Ising model on the trellis lattice, with J₁, J₂, J₂′, J₄ and h

The infinite trellis lattice has sites (0,0), (0,1), repeated with periods (2,0) and (1,2), with metric R² = x² + 3y². Each site has a spin σ = ±1, and H = Σ J σᵢσⱼ − Σ h σᵢ, counting each pair once, with couplings labelled by symmetry class.

class | R² | example | pairs per site
1 | 3 | (0,0) to (0,1) | 1/2
2 | 4 | (1,−1) to (0,0) | 1
2′ | 4 | (0,0) to (2,0) | 1
4 | 12 | (3,−1) to (0,0) | 1

Bound the ground-state energy per site, E₀, for (J₁, J₂, J₂′, J₄, h) = (3, −1, 2, 1, 4), (−3, 1, 3, 2, 4), (−6, 5, 5, 1, 18), (3, 3, 1, −1, 1), (4, 2, 2, 1, 1) and (5, −3, −2, 1, 1).

With spatial averages M = ⟨σ⟩ and C = ⟨σᵢσⱼ⟩, the energy per site is E = (1/2)J₁C₁ + J₂C₂ + J₂′C₂′ + J₄C₄ − hM. An inequality that holds in every state of a small cluster can be averaged over all the cluster's symmetry images. That makes it a linear constraint on these moments in any configuration, periodic or not. Below, a, b, c, … are the values on a cluster's sites, in order, and brackets give the classes of their pairs. Each step adds a constraint that the last optimum violates, and minimizes E again. The steps were picked from a wider search, with the final certificate known.

For (3, −1, 2, 1, 4), E = −4M + (3/2)C₁ − C₂ + 2C₂′ + C₄. Term by term, E ≥ −19/2 at the moments (M, C₁, C₂, C₂′, C₄) = (1, −1, 1, −1, −1).
On the pair a (0,0), b (2,0) [in class 2′], L₁ = ⟨(1−a)(1−b)⟩ = 1 − 2M + C₂′ ≥ 0. It was −2 at the last optimum; now linear programming gives E ≥ −11/2 at (1, −1, 1, 1, −1).
On (3,−1), (0,0) [in class 4], L₂ = ⟨(1−a)(1−b)⟩ = 1 − 2M + C₄ ≥ 0. It was −2, but (0, −1, 1, −1, −1) still reaches −11/2.
On the equilateral triangle a (1,−1), b (0,0), c (2,0) [ab, ac in class 2; bc in 2′], ⟨(b+c−a)²⟩ = 3 − 4C₂ + 2C₂′ ≥ 1, as the sum is odd, so L₃ = 1 − 2C₂ + C₂′ ≥ 0. It was −2; now E ≥ −9/2 at (0, −1, 0, −1, −1).
On (1,−1), (−2,0), (0,0) [ac in 2; bc in 2′; ab in 4], (a+b+c)² ≥ 1 gives L₄ = 1 + C₂ + C₂′ + C₄ ≥ 0. It was −1; now E ≥ −43/10 at (1/5, −1, 1/5, −3/5, −3/5).
On (0,0), (0,1) [in class 1], L₅ = ⟨(1−a)(1−b)⟩ = 1 − 2M + C₁ ≥ 0. It was −2/5; now E ≥ −37/10 at (1/5, −3/5, 1/5, −3/5, −3/5).
The certificate is E + 37/10 = (3/10)L₁ + (1/5)L₂ + (9/10)L₃ + (4/5)L₄ + (3/2)L₅, in which no term is negative. From above, a search of periodic cells suggests σ = −1 only where 4x + y ≡ 0, 3, 4, 9 mod 10 (10-site cell). Per cell 4 of 5, 4 of 10, 8 of 10 and 8 of 10 pairs are antiparallel, which matches the optimum, so E₀ = −37/10.
Relative to the ordering energy (a uniformly random configuration’s energy minus this one’s), 37/10, the gap went 157%, 49%, 49%, 22%, 16%, 0, and dropping one constraint reopens it to 8.1% (L₁), 3.6% (L₂), 49% (L₃), 22% (L₄) or 16% (L₅). For general couplings the multipliers are (2J₂ + 4J₂′ + 3h − 3J₁ − 6J₄)/10 on L₁, (3J₄ + h − J₁ − J₂ − 2J₂′)/5 on L₂, (J₁ − 4J₂ + 2J₂′ + 2J₄ − h)/10 on L₃, (J₁ + J₂ + 2J₂′ + 2J₄ − h)/5 on L₄ and J₁/2 on L₅. Varying J₄ alone, the proof holds for 2/3 ≤ J₄ ≤ 3/2. Below 2/3 the structure is beaten by σ = −1 only where 2x − y ≡ 0, 3 mod 8 (4-site cell), with moments (0, −1, 0, −1, 0). Above 3/2 it is beaten by σ = −1 only where 2x + 3y ≡ 0, 1, 2 mod 6 (6-site cell), with moments (0, −1, 1/3, −1/3, −1).

For (−3, 1, 3, 2, 4), E = −4M − (3/2)C₁ + C₂ + 3C₂′ + 2C₄. With L₁ to L₅, E ≥ −51/10 at (1/5, 1, 1/5, −3/5, −3/5).
The certificate is E + 51/10 = (7/5)L₁ + (3/5)L₂ + (1/5)L₃ + (7/5)L₄ + (3/2)(1 − C₁). Take σ = −1 only where x ≡ 0, 1 mod 5 (10-site cell). Per cell 0 of 5, 4 of 10, 8 of 10 and 8 of 10 pairs are antiparallel, which matches the optimum, so E₀ = −51/10.
Relative to the ordering energy, 51/10, dropping one constraint reopens the gap to 47% (L₁), 7.8% (L₂), 7.8% (L₃) or 47% (L₄). As C₂ = 1/5 + (1/5)L₁ − (1/5)L₂ − (2/5)L₃ + (1/5)L₄, any configuration within ε of E₀ has 1/5 − 2ε ≤ C₂ ≤ 1/5 + (1/7)ε.

For (−6, 5, 5, 1, 18), E = −18M − 3C₁ + 5C₂ + 5C₂′ + C₄. With L₁ to L₅, E ≥ −20 at (1, 1, −1, 1, 1).
On (1,−1), (0,0) [in class 2], L₆ = ⟨(1−a)(1−b)⟩ = 1 − 2M + C₂ ≥ 0. It was −2; now E ≥ −38/3 at (1/3, 1, −1/3, −1/3, −1/3).
On the rhombus a (−1,−1), b (1,−1), c (0,0), d (2,0) [ac, bc, bd in 2; ab, cd in 2′; ad in 4], ⟨(a+b+c+d−1)²⟩ = 5 − 8M + 6C₂ + 4C₂′ + 2C₄ ≥ 1, so L₇ = 2 − 4M + 3C₂ + 2C₂′ + C₄ ≥ 0. It was −4/3; now E ≥ −12 at (1/2, 1, 0, 0, 0).
The certificate is E + 12 = 4L₁ + (1/2)L₂ + (7/2)L₆ + (1/2)L₇ + 3(1 − C₁). Take σ = −1 only at (0,0), (0,1), with periods (4,0), (2,4) (8-site cell). Per cell 0 of 4, 4 of 8, 4 of 8 and 4 of 8 pairs are antiparallel, which matches the optimum, so E₀ = −12.
Relative to the ordering energy, 12, the gap went 67%, 5.6%, 0, and dropping one constraint reopens it to 23% (L₁), 5.6% (L₂), 39% (L₆) or 5.6% (L₇). The simpler choice of σ = −1 only where x ≡ 0 mod 3 (6-site cell) has moments (1/3, 1, −1/3, −1/3, 1), so the certificate's nonzero term is L₂ = 4/3, and it lies (1/2)·(4/3) = 2/3 above the lower bound.

For (3, 3, 1, −1, 1), E = −M + (3/2)C₁ + 3C₂ + C₂′ − C₄. With L₁ to L₇, E ≥ −6 at (−1/2, −1, −1, −1, 1).
On the sites of L₃, (a+b+c)² ≥ 1 gives L₈ = 1 + 2C₂ + C₂′ ≥ 0. It was −2; now E ≥ −9/2 at (0, −1, −1, 1, 1).
On the sites of L₄, (a−b+c)² ≥ 1 gives L₉ = 1 + C₂ − C₂′ − C₄ ≥ 0. It was −2; now E ≥ −23/6 at (0, −1, −1/3, −1/3, 1).
The certificate is E + 23/6 = (1/2)L₅ + (4/3)L₈ + (1/3)L₉ + (1 + C₁) + (2/3)(1 − C₄). Take σ = −1 only where x + 3y ≡ 0, 1, 2 mod 6 (12-site cell). Per cell 6 of 6, 8 of 12, 8 of 12 and 0 of 12 pairs are antiparallel, which matches the optimum, so E₀ = −23/6.
Relative to the ordering energy, 23/6, the gap went 57%, 17%, 0, and dropping one constraint reopens it to 8.7% (L₅), 57% (L₈) or 17% (L₉). For general couplings the multipliers are h/2 on L₅, (J₂ + J₂′)/3 on L₈, (J₂ − 2J₂′)/3 on L₉, (J₁ − h)/2 on (1 + C₁) and (2J₂′ − J₂ − 3J₄)/3 on (1 − C₄). Varying h alone, the proof holds for 0 ≤ h ≤ 3. Above 3 the structure is beaten by σ = −1 only where 2x − y ≡ 0, 1 mod 6 (6-site cell), with moments (1/3, −1/3, −1/3, −1/3, 1).

For (4, 2, 2, 1, 1), E = −M + 2C₁ + 2C₂ + 2C₂′ + C₄. With L₁ to L₉, E ≥ −4 at (0, −1, 0, −1, 0).
The certificate is E + 4 = (3/4)L₄ + (1/4)L₇ + (1/4)L₈ + 2(1 + C₁) + (1/2)(1 + C₂′). Take σ = −1 only where 2x − y ≡ 0, 3 mod 8 (4-site cell). Per cell 2 of 2, 2 of 4, 4 of 4 and 2 of 4 pairs are antiparallel, which matches the optimum, so E₀ = −4.
Relative to the ordering energy, 4, dropping one constraint reopens the gap to 19% (L₄) or 13% (L₈). Dropping just L₇ costs nothing. As C₄ = L₄ − (1/2)L₈ − (1/2)(1 + C₂′), any configuration within ε of E₀ has −2ε ≤ C₄ ≤ (4/3)ε.

For (5, −3, −2, 1, 1), E = −M + (5/2)C₁ − 3C₂ − 2C₂′ + C₄. With L₁ to L₉, E ≥ −17/2 at (0, −1, 1, 1, −1).
On the sites of L₄, (a+b−c)² ≥ 1 gives L₁₀ = 1 − C₂ − C₂′ + C₄ ≥ 0. It was −2; now E ≥ −13/2 at (0, −1, 1, 1, 1).
The certificate is E + 13/2 = (1/2)L₅ + L₁₀ + 2(1 + C₁) + 2(1 − C₂) + (1 − C₂′). Take σ = −1 only where x + y ≡ 0 mod 2 (4-site cell). Per cell 2 of 2, 0 of 4, 0 of 4 and 0 of 4 pairs are antiparallel, which matches the optimum, so E₀ = −13/2.
Relative to the ordering energy, 13/2, the gap went 31%, 0, and dropping one constraint reopens it to 15% (L₅) or 31% (L₁₀). For general couplings the multipliers are h/2 on L₅, J₄ on L₁₀, (J₁ − h)/2 on (1 + C₁), −J₂ − J₄ on (1 − C₂) and −J₂′ − J₄ on (1 − C₂′). Varying h alone, the proof holds for 0 ≤ h ≤ 5. Above 5 the structure is beaten by σ = +1 everywhere, with moments (1, 1, 1, 1, 1).

The searches whose results were kept took 0.3 s.